How few T2′ squares a good lower bound needs

Example 1: trans-diazene with its N2–N3 bond stretched to 1.90 Å, in 6-31G

trans-diazene (H₂N₂, SMILES [H]/N=N/[H], with its heavy atoms numbered from the left), with its N2–N3 bond stretched from 1.23 to 1.90 Å. Its nuclei are fixed at these points, in Å:
H1 −0.535 −1.531 0
N2 0.289 −0.905 0
N3 −0.289 0.905 0
H4 0.535 1.531 0
We keep 12 electrons in 20 localized RHF/6-31G orbitals, and freeze 4 core electrons. Filled in Hartree–Fock: 1 = σ(H1–N2), 2 = sp(N2), 3 = σ(N2–N3), 4 = πz(N2–N3), 5 = sp(N3), 6 = σ(N3–H4). Empty: 7 = σ*(H1–N2), 8 = σ*(N2–N3), 9 = πz*(N2–N3), 10 = σ*(N3–H4). Outer (empty, and beyond the valence shells): 11 = s on H1; 12–15 = s, px, py, pz on N2; 16–19 = s, px, py, pz on N3; 20 = s on H4.

H is the Hamiltonian in these orbitals, defined by its integrals rounded to doubles, and E₀ is its lowest singlet energy, in this finite basis and not the continuum. Energies are in millihartree, measured from the Hartree–Fock energy, rounded to −109.69473 hartree. Hartree–Fock means the solution that our iterations reach, which need not be the lowest. Bounds are proved, rounding errors included, and other numbers are only computed. The bounds are rounded outwards, and the windows between them come from the printed numbers, as do percentages. A solve can stop short of its optimum, usually by under 0.1 millihartree, so two solves of the same program can differ slightly.

A lower bound L comes from a semidefinite program that writes H − L as a sum of squares, plus terms that vanish at this electron number and spin. The P, Q and G conditions supply the squares O†O in which O is a sum of terms a_p a_q (P), of terms a†_p a†_q (Q), or of terms a†_p a_q and a constant (G). The T2′ condition supplies (C + u)†(C + u) + (C + v)(C + v)†, whose three-body parts cancel. Here C is a sum of cubic terms a†_p a_q a_r, and u and v are sums of single annihilators. We use the doublet part of T2′, in which C has spin ½ and is a sum of terms E_pq a_r, where E_pq = a†_p↑ a_q↑ + a†_p↓ a_q↓. The dual program minimizes the energy over one- and two-electron density matrices that give the vanishing terms a zero mean and no allowed square a negative one. No real state need have these relaxed density matrices. A square's mean is a quadratic form in its coefficients, so each condition says that this form's matrix has no negative eigenvalue. To write it, we normal-order the terms with respect to Hartree–Fock, and count distinct products of spin-orbital operators as orthonormal.

An upper bound comes from a trial state, for which we try two or more choices of orbitals and starting point, suggested by a rough solve with T2′, and keep the most promising. Apart from the bound, we compute the state's second-order perturbation correction, from a random sample of its terms if there are too many to sum.

A selected-CI trial state of about 1 million determinants in natural orbitals gives E₀ ≤ −373.7, and second-order perturbation theory would lower its energy by 0.40. P, Q and G give E₀ ≥ −443.2, so the window between the bounds is 69.5 wide.

With T2′ in full, E₀ ≥ −378.6, a window of 4.9. The certificate isn't unique, since a conserved quantity such as N̂ times an annihilator can be moved between C and u and v. We move all of those out of C, which makes its coefficients traceless. We count a doublet of squares as one, and call the sum of its squared coefficients its weight. The certificate then has 24 orthogonal T2′ squares that weigh over 1 millihartree, and their weights are 2700, 2500, 2300, 2300, 2100, 1900, 1800, 1800, 1700, 1600, 1300, 1200, 900, 690, 660, 660, 610, 340, 280, 210, 25, 6.6, 4.7 and 2.4. That count can be set by how many squares our solver starts with (one for each orbital and four more), and need not be what the optimum requires.

A solver that stores the squares themselves pays for each one, so we now limit their number, and leave P, Q and G unlimited. The problem is no longer convex, so these bounds are proved but may not be the best at each rank. Each new square starts from a lowest eigenvector of the whole T2′ matrix at the present relaxed density matrices, and then all the squares are optimized again. We try the ranks 1 to 6, 8, 10 and 13, and stop early if we have 98.5% of the gain of T2′ in full. Eigenvalues are in thousandths. We rotate the squares among themselves so that their u and v are concentrated on few orbitals, and show their largest coefficients, in √hartree, for annihilators of spin up and with the doublet's whole weight. We show them up to rank 6, and at the last rank. E(p,q) is E_pq.

Rank 1. The lowest eigenvalues beforehand are −46.8, −45.1, −40.1, −36.9 and −36.4.
Square 1 weighs 6000: v = 0.10 a6 − 0.05 a2 + 0.05 a8 + 0.05 a5 + …, u = −0.09 a8 + …, C = −0.31 E(7,7) a7 − 0.25 E(10,10) a6 + 0.25 E(2,2) a2 + …
This gives E₀ ≥ −423.3, a window of 49.6, and gains 19.9.

Rank 2. The lowest eigenvalues beforehand are −29.9, −28.4, −25.9, −24.9 and −23.5.
Square 1 weighs 5500: v = 0.09 a3 + 0.08 a4 + 0.06 a2 + …, u = 0.05 a13 − 0.04 a10 + …, C = 0.36 E(10,10) a6 + 0.34 E(6,6) a6 + 0.27 E(11,11) a7 + …
Square 2 weighs 4400: v = −0.16 a3 − 0.13 a5 − 0.09 a6 − 0.07 a4 + …, u = 0.24 a8 + …, C = −0.26 E(7,1) a11 − 0.22 E(2,2) a2 − 0.22 E(1,2) a2 + …
This gives E₀ ≥ −413.5, a window of 39.8, and gains 9.8.

Rank 3. The lowest eigenvalues beforehand are −21.7, −19.4, −16.8, −16.7 and −15.6.
Square 1 weighs 5500: v = 0.03 a4 + 0.03 a2 + …, u = 0.04 a7 + 0.03 a17 − 0.03 a15 + …, C = 0.37 E(10,10) a10 + 0.28 E(1,1) a2 + 0.27 E(10,10) a6 + …
Square 2 weighs 4400: v = 0.39 a3 + 0.16 a2 + 0.12 a1 + …, u = −0.26 a8 − 0.13 a12 + …, C = 0.28 E(10,6) a20 + 0.23 E(7,1) a11 + 0.22 E(10,6) a17 + …
Square 3 weighs 2500 and is led by σ(N3–H4): v = 0.73 a6 + 0.55 a5 + …, u = 0.55 a16 − 0.42 a18 − 0.30 a13 + …, C = 0.08 E(20,10) a10 − 0.06 E(8,3) a12 − 0.06 E(18,8) a18 + …
This gives E₀ ≥ −404.9, a window of 31.2, and gains 8.6.

Rank 4. The lowest eigenvalues beforehand are −19.3, −14.9, −14.0, −13.0 and −10.1.
Square 1 weighs 5200: v = 0.08 a2 − 0.02 a5 + …, u = 0.05 a7 − 0.02 a10 + 0.02 a13 + …, C = 0.34 E(1,1) a2 + 0.33 E(10,10) a10 + 0.27 E(1,1) a1 + …
Square 2 weighs 4100: v = 0.29 a4 + …, u = −0.09 a19 − 0.07 a4 + …, C = 0.34 E(7,1) a11 + 0.28 E(10,6) a20 + 0.21 E(10,6) a10 + …
Square 3 weighs 2600: v = 0.50 a3 + 0.23 a2 + 0.17 a1 + 0.16 a5 + …, u = −0.32 a8 + …, C = 0.13 E(1,1) a7 + 0.12 E(13,2) a12 + 0.11 E(10,6) a17 + …
Square 4 weighs 2500 and is led by σ(N3–H4): v = 0.74 a6 + 0.55 a5 + …, u = 0.63 a16 − 0.49 a18 + 0.30 a12 + …, C = −0.07 E(16,4) a19 − 0.07 E(18,8) a18 + 0.07 E(16,3) a18 + …
This gives E₀ ≥ −399.8, a window of 26.1, and gains 5.1.

Rank 5. The lowest eigenvalues beforehand are −13.0, −10.3, −9.5, −8.6 and −8.0.
Square 1 weighs 5000: v = 0.05 a2 − 0.03 a5 + …, u = 0.03 a7 − 0.03 a8 − 0.03 a10 + …, C = 0.31 E(10,10) a10 + 0.25 E(10,10) a6 + 0.24 E(20,20) a10 + …
Square 2 weighs 3600: v = 0.33 a4 + …, u = −0.08 a4 − 0.07 a19 + …, C = 0.29 E(10,6) a20 + 0.25 E(7,1) a11 + 0.21 E(20,10) a20 + …
Square 3 weighs 2600 and is led by σ(N3–H4): v = 0.77 a6 + 0.52 a5 + …, u = 0.72 a16 − 0.60 a18 + 0.27 a12 + …, C = −0.08 E(18,8) a18 − 0.07 E(16,5) a18 − 0.06 E(16,4) a19 + …
Square 4 weighs 2500 and is led by outer pz(N2): v = −0.79 a1 − 0.52 a2 + …, u = 0.86 a15 − 0.33 a12 + 0.20 a19 + …, C = −0.08 E(13,2) a12 + 0.07 E(12,3) a14 + 0.07 E(13,12) a2 + …
Square 5 weighs 2300 and is led by σ(N2–N3): v = 0.50 a3 + 0.19 a5 + …, u = −0.33 a8 − 0.20 a13 − 0.14 a17 + …, C = 0.13 E(11,7) a11 − 0.13 E(12,2) a14 − 0.11 E(14,2) a12 + …
This gives E₀ ≥ −394.3, a window of 20.6, and gains 5.5.

Rank 6. The lowest eigenvalues beforehand are −8.5, −7.9, −7.1, −5.6 and −5.3.
Square 1 weighs 4900: v = −0.06 a5 + 0.05 a2 + …, u = 0.07 a17 − 0.05 a18 + 0.04 a13 + …, C = 0.28 E(10,10) a6 + 0.24 E(10,10) a10 + 0.22 E(10,5) a10 + …
Square 2 weighs 3200: v = 0.37 a4 + …, u = −0.08 a4 + …, C = 0.29 E(10,6) a20 + 0.20 E(20,10) a20 + 0.19 E(20,10) a10 + …
Square 3 weighs 2800 and is led by outer py(N3): v = −0.71 a6 − 0.47 a5 − 0.36 a3 + …, u = 0.74 a18 − 0.74 a16 + …, C = 0.07 E(3,8) a8 + 0.06 E(8,3) a8 + 0.06 E(4,9) a8 + …
Square 4 weighs 2500 and is led by outer pz(N2): v = −0.82 a1 − 0.51 a2 + …, u = 0.83 a15 − 0.47 a12 − 0.25 a13 + …, C = 0.07 E(13,12) a2 − 0.07 E(13,2) a12 + 0.06 E(12,4) a15 + …
Square 5 weighs 2100 and is led by outer pz(N3): v = −0.40 a3 + 0.39 a6 + …, u = 0.86 a19 + 0.18 a16 + …, C = 0.08 E(3,8) a8 − 0.08 E(11,7) a11 − 0.08 E(5,5) a8 + …
Square 6 weighs 1800 and is led by σ*(N2–N3): v = −0.23 a5 + 0.18 a2 + …, u = 0.44 a8 + 0.25 a13 + 0.18 a17 + …, C = 0.10 E(12,2) a14 + 0.10 E(19,19) a5 − 0.10 E(2,2) a2 + …
This gives E₀ ≥ −391.3, a window of 17.6, and gains 3.0.

Rank 8. The lowest eigenvalues beforehand are −5.3, −5.1, −4.7, −4.6 and −4.2.
This gives E₀ ≥ −387.9, a window of 14.2, and gains 3.4.

Rank 10. The lowest eigenvalues beforehand are −4.4, −4.0, −3.4, −3.3 and −3.0.
This gives E₀ ≥ −384.5, a window of 10.8, and gains 3.4.

Rank 13. The lowest eigenvalues beforehand are −3.7, −3.2, −2.5, −1.9 and −1.9.
Square 1 weighs 3100 and is led by outer s(N3): v = 0.79 a6 + 0.35 a5 + …, u = 1.44 a16 + …, C = 0.10 E(20,20) a10 + 0.09 E(20,10) a20 − 0.09 E(10,10) a6 + …
Square 2 weighs 2500 and is led by outer s(N2): v = 0.50 a1 + 0.34 a2 + …, u = 1.22 a12 + 0.56 a14 + 0.35 a13 + …, C = −0.06 E(11,11) a7 − 0.05 E(7,7) a1 − 0.05 E(2,2) a2 + …
Square 3 weighs 2000 and is led by outer py(N2): v = −0.32 a1 − 0.21 a2 + …, u = 0.89 a14 − 0.89 a13 + …, C = 0.06 E(2,2) a2 + 0.06 E(13,12) a2 − 0.05 E(8,3) a8 + …
Square 4 weighs 2000 and is led by outer py(N3): u = 1.32 a18 + …, C = 0.05 E(8,3) a8 + 0.04 E(18,8) a8 + 0.04 E(9,4) a8 + …
Square 5 weighs 2000 and is led by outer px(N3): u = 1.24 a17 + …, C = 0.07 E(5,5) a5 − 0.05 E(20,6) a20 + 0.05 E(20,10) a20 + …
Square 6 weighs 1900: v = 0.25 a5 − 0.24 a2 + 0.15 a6 − 0.13 a1 + …, u = −0.12 a13 + …, C = 0.22 E(7,1) a11 − 0.13 E(5,5) a5 + 0.13 E(11,7) a11 + …
Square 7 weighs 1900 and is led by σ*(H1–N2): v = 0.51 a1 + 0.23 a2 + …, u = 0.85 a7 − 0.67 a11 + …, C = 0.11 E(7,1) a13 − 0.09 E(7,1) a11 + 0.09 E(1,1) a7 + …
Square 8 weighs 1800 and is led by σ*(N3–H4): v = −0.38 a6 − 0.22 a5 + …, u = 0.89 a10 + 0.72 a20 + …, C = 0.11 E(6,6) a10 − 0.11 E(20,10) a20 − 0.09 E(20,10) a10 + …
Square 9 weighs 1800 and is led by outer pz(N2): v = −0.25 a1 + …, u = 1.22 a15 + …, C = −0.06 E(2,2) a9 − 0.05 E(15,15) a9 + 0.05 E(15,9) a9 + …
Square 10 weighs 1700 and is led by outer pz(N3): u = 1.24 a19 + …, C = 0.06 E(19,19) a9 + 0.05 E(5,5) a9 − 0.05 E(4,9) a9 + …
Square 11 weighs 1300 and is led by σ*(N2–N3): v = −0.12 a1 + …, u = 0.43 a8 + …, C = 0.10 E(2,2) a3 − 0.10 E(5,5) a3 − 0.10 E(11,11) a2 + …
Square 12 weighs 1100 and is led by πz(N2–N3): v = 0.39 a4 + …, u = −0.09 a4 + …, C = 0.19 E(5,9) a5 − 0.18 E(2,9) a2 + 0.16 E(5,5) a9 + …
Square 13 weighs 1100 and is led by σ(N2–N3): v = 0.56 a3 + 0.26 a2 + 0.17 a5 + …, C = 0.09 E(11,7) a11 + 0.09 E(5,5) a8 − 0.08 E(11,7) a7 + …
This gives E₀ ≥ −380.7, a window of 7.0, and gains 3.8.

Of the 64.6 that T2′ can gain, rank 1 gets 31%, rank 5 gets 76% and rank 10 gets 91%.

Example 2: nitroxyl with its N–O bond stretched to 1.80 Å, in 6-31G

The definitions and methods carry over from above, with every symbol now referring to this example.

Nitroxyl (HNO, SMILES N=O), with its N–O bond stretched from 1.20 to 1.80 Å. Its nuclei are fixed at these points, in Å:
N 0.207 0.852 0
O −0.094 −0.923 0
H −0.693 1.416 0
We keep 12 electrons in 18 localized RHF/6-31G orbitals, and freeze 4 core electrons. Filled in Hartree–Fock: 1 = sp(N), 2 = σ(N–O), 3 = σ(N–H), 4 = s(O), 5 = p(O), 6 = pz(O). Empty: 7 = pz(N), 8 = σ*(N–O), 9 = σ*(N–H). Outer (empty, and beyond the valence shells): 10–13 = s, px, py, pz on N; 14–17 = s, px, py, pz on O; 18 = s on H.

Energies are in millihartree, measured from the Hartree–Fock energy, rounded to −129.54594 hartree.

A selected-CI trial state of about 500,000 determinants in natural orbitals gives E₀ ≤ −347.9, and second-order perturbation theory would lower its energy by 0.66. P, Q and G give E₀ ≥ −418.8, so the window between the bounds is 70.9 wide.

With T2′ in full, E₀ ≥ −354.2, a window of 6.3. The certificate then has 22 orthogonal T2′ squares that weigh over 1 millihartree, and their weights are 3200, 2500, 2300, 2300, 2200, 2000, 2000, 1800, 1700, 1300, 1000, 720, 680, 650, 640, 310, 300, 280, 210, 110, 6.4 and 2.3.

Rank 1. The lowest eigenvalues beforehand are −52.6, −51.3, −48.3, −38.7 and −35.6.
Square 1 weighs 4900: v = 0.34 a2 − 0.12 a3 + …, u = −0.11 a8 + …, C = 0.33 E(3,3) a1 + 0.32 E(4,2) a4 + 0.30 E(3,3) a3 + …
This gives E₀ ≥ −398.3, a window of 50.4, and gains 20.5.

Rank 2. The lowest eigenvalues beforehand are −33.4, −30.8, −23.9, −21.7 and −20.3.
Square 1 weighs 4100: v = 0.41 a2 + …, u = 0.12 a11 − 0.12 a8 − 0.09 a16 − 0.09 a14 + …, C = 0.35 E(4,2) a4 + 0.30 E(4,4) a2 + 0.28 E(14,16) a4 + …
Square 2 weighs 2500 and is led by σ(N–H): v = 0.65 a3 + 0.51 a1 + 0.36 a2 + …, u = 0.48 a11 − 0.35 a14 + …, C = −0.11 E(17,6) a14 − 0.11 E(10,7) a13 − 0.09 E(15,5) a14 + …
This gives E₀ ≥ −387.7, a window of 39.8, and gains 10.6.

Rank 3. The lowest eigenvalues beforehand are −28.2, −24.9, −17.6, −16.5 and −15.9.
Square 1 weighs 3600: v = 0.44 a2 + …, u = −0.12 a16 + 0.11 a11 − 0.10 a8 + …, C = 0.31 E(4,2) a4 + 0.27 E(4,4) a2 + 0.24 E(14,16) a4 + …
Square 2 weighs 2500 and is led by σ(N–H): v = 0.72 a3 + 0.50 a1 + 0.32 a2 + …, u = 0.50 a11 − 0.31 a9 + …, C = −0.11 E(15,5) a14 − 0.10 E(13,13) a1 + 0.09 E(11,1) a10 + …
Square 3 weighs 2300: v = 0.38 a6 + 0.24 a7 + …, u = 0.32 a13 + 0.17 a17 − 0.13 a7 + …, C = −0.25 E(17,4) a14 − 0.23 E(13,7) a13 − 0.22 E(13,1) a10 + …
This gives E₀ ≥ −381.6, a window of 33.7, and gains 6.1.

Rank 4. The lowest eigenvalues beforehand are −17.5, −12.9, −12.8, −11.4 and −11.0.
Square 1 weighs 3100 and is led by s(O): v = 0.99 a4 + …, u = 0.92 a14 + 0.71 a16 + 0.52 a15 − 0.24 a12 + …, C = 0.10 E(15,5) a14 + 0.09 E(14,8) a16 − 0.08 E(15,15) a4 + …
Square 2 weighs 2800: v = 0.51 a2 + …, u = −0.14 a16 − 0.12 a8 − 0.12 a9 − 0.11 a12 + …, C = 0.23 E(16,8) a16 + 0.17 E(6,4) a17 − 0.17 E(17,4) a17 + …
Square 3 weighs 2600 and is led by σ(N–H): v = 0.82 a3 + 0.48 a1 + …, u = −0.63 a9 − 0.42 a18 + 0.40 a11 + …, C = −0.11 E(13,13) a1 − 0.11 E(12,12) a1 − 0.10 E(10,1) a12 + …
Square 4 weighs 2100: v = 0.37 a6 + 0.25 a7 + …, u = 0.33 a13 + 0.17 a17 − 0.15 a7 + …, C = −0.22 E(13,1) a10 − 0.22 E(10,7) a10 − 0.22 E(13,7) a13 + …
This gives E₀ ≥ −374.2, a window of 26.3, and gains 7.4.

Rank 5. The lowest eigenvalues beforehand are −13.6, −13.2, −9.4, −7.9 and −7.3.
Square 1 weighs 3300 and is led by outer s(O): v = 0.82 a4 + 0.32 a2 + …, u = 1.01 a14 + 0.73 a15 + 0.66 a16 + …, C = 0.09 E(15,5) a14 − 0.07 E(15,15) a4 − 0.06 E(16,16) a4 + …
Square 2 weighs 2700 and is led by σ(N–H): v = 0.83 a3 + 0.46 a1 + 0.32 a2 + …, u = −0.71 a9 − 0.48 a18 + …, C = 0.12 E(18,9) a18 − 0.11 E(11,11) a1 − 0.10 E(13,13) a1 + …
Square 3 weighs 2600: v = 0.49 a2 + …, u = −0.19 a8 − 0.16 a16 − 0.13 a12 + …, C = 0.26 E(16,8) a16 − 0.16 E(8,2) a16 + 0.15 E(1,1) a1 + …
Square 4 weighs 2300 and is led by outer pz(O): v = −0.51 a4 + …, u = 1.19 a17 + …, C = −0.07 E(18,9) a18 + 0.07 E(14,5) a15 + 0.07 E(17,6) a6 + …
Square 5 weighs 1900: v = 0.35 a6 + 0.25 a7 + …, u = 0.21 a13 − 0.15 a7 + …, C = −0.23 E(13,1) a10 − 0.22 E(10,7) a10 − 0.21 E(13,7) a13 + …
This gives E₀ ≥ −369.6, a window of 21.7, and gains 4.6.

Rank 6. The lowest eigenvalues beforehand are −10.1, −7.7, −5.9, −5.6 and −4.5.
Square 1 weighs 3800 and is led by outer s(O): v = 0.97 a4 + 0.30 a2 + …, u = 1.32 a14 + 0.80 a16 + …, C = 0.06 E(15,5) a14 − 0.05 E(4,8) a8 − 0.05 E(15,15) a4 + …
Square 2 weighs 2700 and is led by σ(N–H): v = 0.83 a3 + 0.44 a1 + 0.31 a2 + …, u = −0.76 a9 − 0.51 a18 + …, C = 0.18 E(18,9) a18 + 0.12 E(9,3) a18 − 0.12 E(18,18) a3 + …
Square 3 weighs 2500 and is led by σ(N–O): v = 0.52 a2 + …, u = −0.22 a8 − 0.18 a16 − 0.15 a12 − 0.11 a11 + …, C = 0.24 E(16,8) a16 − 0.15 E(8,2) a16 + 0.15 E(10,1) a12 + …
Square 4 weighs 2400 and is led by outer px(O): u = 1.29 a15 + …, C = −0.09 E(18,9) a18 − 0.08 E(5,5) a5 − 0.08 E(4,4) a5 + …
Square 5 weighs 2200 and is led by outer pz(O): u = 1.32 a17 + …, C = 0.08 E(17,6) a6 − 0.08 E(6,6) a6 − 0.06 E(18,9) a18 + …
Square 6 weighs 1800: v = 0.34 a6 + 0.26 a7 + …, u = 0.17 a13 − 0.16 a7 + …, C = −0.24 E(13,1) a10 − 0.22 E(10,7) a10 − 0.21 E(13,7) a13 + …
This gives E₀ ≥ −366.0, a window of 18.1, and gains 3.6.

Rank 8. The lowest eigenvalues beforehand are −9.4, −5.6, −5.2, −4.3 and −3.6.
This gives E₀ ≥ −361.8, a window of 13.9, and gains 4.2.

Rank 10. The lowest eigenvalues beforehand are −4.7, −3.8, −2.3, −2.2 and −1.8.
This gives E₀ ≥ −357.7, a window of 9.8, and gains 4.1.

Rank 13. The lowest eigenvalues beforehand are −3.1, −2.0, −1.8, −1.7 and −1.4.
Square 1 weighs 3200 and is led by outer s(O): v = 0.64 a4 + …, u = 1.61 a14 + …, C = 0.06 E(5,4) a15 + 0.06 E(6,4) a17 + 0.06 E(15,5) a14 + …
Square 2 weighs 2700 and is led by outer s(N): v = 0.40 a4 + 0.35 a3 + …, u = 1.42 a10 + …, C = −0.05 E(9,9) a3 + 0.05 E(7,1) a13 − 0.05 E(1,1) a1 + …
Square 3 weighs 2500 and is led by outer py(O): u = 1.51 a16 + …, C = 0.07 E(16,8) a8 + 0.06 E(8,8) a8 − 0.05 E(17,6) a8 + …
Square 4 weighs 2300 and is led by outer px(O): u = 1.46 a15 + …, C = 0.08 E(15,5) a5 − 0.07 E(5,5) a5 − 0.06 E(4,4) a5 + …
Square 5 weighs 2200 and is led by outer pz(O): u = 1.42 a17 + …, C = 0.08 E(17,6) a6 − 0.07 E(6,6) a6 − 0.06 E(17,17) a6 + …
Square 6 weighs 2100 and is led by outer px(N): v = −0.29 a3 − 0.29 a4 + …, u = 1.27 a11 − 0.28 a18 + …, C = 0.07 E(9,9) a3 − 0.06 E(1,1) a1 − 0.06 E(18,9) a9 + …
Square 7 weighs 1900 and is led by outer py(N): u = 1.31 a12 + …, C = 0.05 E(10,1) a12 + 0.05 E(2,2) a2 − 0.04 E(13,7) a2 + …
Square 8 weighs 1800 and is led by σ*(N–H): v = −0.25 a3 + …, u = 0.88 a9 + 0.64 a18 + …, C = −0.22 E(18,9) a18 − 0.17 E(18,9) a9 + 0.12 E(3,3) a9 + …
Square 9 weighs 1700 and is led by outer pz(N): u = 1.26 a13 + …, C = 0.08 E(13,7) a7 − 0.07 E(7,7) a7 − 0.06 E(1,1) a7 + …
Square 10 weighs 1300 and is led by σ(N–H): v = 0.66 a3 − 0.52 a4 + 0.31 a1 + …, C = 0.15 E(18,9) a18 + 0.12 E(18,18) a9 − 0.11 E(9,9) a3 + …
Square 11 weighs 1200 and is led by σ*(N–O): v = 0.29 a1 + …, u = 0.41 a8 + …, C = −0.13 E(1,1) a1 − 0.13 E(10,10) a1 + 0.10 E(4,4) a4 + …
Square 12 weighs 1000 and is led by σ(N–O): v = 0.50 a2 − 0.12 a4 + …, C = −0.17 E(18,9) a9 − 0.17 E(18,9) a18 − 0.12 E(9,3) a18 + …
Square 13 weighs 890: v = 0.30 a6 + 0.27 a7 + …, C = −0.21 E(4,6) a4 − 0.18 E(1,7) a1 − 0.16 E(1,1) a7 + …
This gives E₀ ≥ −355.0, a window of 7.1, and gains 2.7.

Of the 64.6 that T2′ can gain, rank 1 gets 32%, rank 5 gets 76% and rank 10 gets 95%.